A two-electron GaN quantum dot in a magnetic field

Two electrons move in a continuous plane with ħω₀ = 10 meV of parabolic confinement and a perpendicular field of 20 T. GaN is modelled by one band with m* = 0.2, dielectric constant 9.5 and |g*| = 2, taking 1 hartree = 27211.4 meV and μ_B = 0.057884 meV/T as exact. Is the ground state a singlet or a triplet?

Bounds on ε, on energies and on the fields at which levels change order are rounded outwards (lower ones down, upper ones up). Percentages come from the printed bounds.

In meV, ½ħω_c = 0.057884 × 20/0.2 = 5.788400, ħω = √(10² + 5.788400²) = 11.55446, and the effective hartree is 27211.4 × 0.2/9.5² = 60.30227. So the relative motion is p² + r²/4 + λ/r with λ = √(60.30227/11.55446) = 2.284504. If λ/r raises its lowest level of angular momentum m by ε, the energy is 11.55446(2 + m + ε) − 5.788400m, less 2 × 0.057884 × 20 = 2.31536 for the triplets of odd m. Only m ≥ 0 can win.

In the free state, Bazley gives ε ≥ min(λ/⟨r⟩, 2), and first order ε ≤ λ⟨r⟩/(2m + 1). The tangent 1/r ≥ 3/2a − r²/2a³ leaves an oscillator.
m | ⟨r⟩ | Bazley | a | tangent | first order
0 | √(π/2) | 1.822 | 1.9 | 1.8036 + 1(√0.3339 − 1), so 1.381 | 2.864
1 | (3/2)√(π/2) | 1.215 | 2.3 | 1.4899 + 2(√0.6245 − 1), so 1.070 | 1.432
2 | (15/8)√(π/2) | 0.972 | 2.6 | 1.3180 + 3(√0.7400 − 1), so 0.898 | 1.074

Now let f be that state times n powers of r. Rayleigh–Ritz gives upper bounds, and the inner projection λ/r ≥ λ|g⟩⟨g|r|g⟩⁻¹⟨g|, on the functions g = (free Hamiltonian − energy)f, gives lower ones.
m | at λ = 0 | simple bounds | n = 8
0 | 23.109 | [44.161, 56.201] | [45.05972, 45.05973]
1 | 26.560 | [40.598, 43.106] | [41.45465, 41.45466]
2 | 34.641 | [45.871, 47.051] | [46.43392, 46.43393]
The tangent at a = 3 puts m = 3 above 47.198 even with the Zeeman term, and rises by about 4.7 for each further m. So the ground state is the m = 1 triplet, with the m = 0 singlet 3.60506 to 3.60508 meV higher. The simple bounds already decide among the listed m.

The first five m have these energies at other fields, where a higher m may lie lower.
B (T) | ħω | λ | m = 0 | m = 1 | m = 2 | m = 3 | m = 4
0 | √(100 + 0²) = 10.00 | 2.456 | [40.036, 40.037] | [43.762, 43.763] | [50.932, 50.933] | [59.304, 59.305] | [68.225, 68.226]
5 | √(100 + 1.447²) = 10.10 | 2.443 | [40.377, 40.378] | [42.127, 42.128] | [48.514, 48.515] | [54.954, 54.955] | [63.105, 63.106]
10 | √(100 + 2.894²) = 10.41 | 2.407 | [41.373, 41.374] | [41.248, 41.249] | [47.018, 47.019] | [51.710, 51.711] | [59.281, 59.282]
30 | √(100 + 8.683²) = 13.24 | 2.134 | [50.403, 50.404] | [43.618, 43.619] | [48.273, 48.274] | [47.448, 47.449] | [54.223, 54.224]
40 | √(100 + 11.58²) = 15.30 | 1.985 | [56.772, 56.773] | [47.035, 47.036] | [51.692, 51.693] | [48.706, 48.707] | [55.696, 55.697]
60 | √(100 + 17.37²) = 20.04 | 1.735 | [71.037, 71.038] | [55.872, 55.873] | [61.135, 61.136] | [54.447, 54.448] | [62.491, 62.492]

These selected pairs of levels provably change order:
m | n | between (T) | width/upper end | time
0 and 1 | 2 | 8.81 and 9.73 | 9.5% | 0.26 s
0 and 1 | 3 | 9.65848 and 9.65894 | 0.0048% | 0.23 s
0 and 1 | 4 | 9.65881 and 9.65883 | 0.00021% | 0.19 s
1 and 3 | 8 | 49.78593 and 49.78594 | 2.0×10⁻⁵% | 0.24 s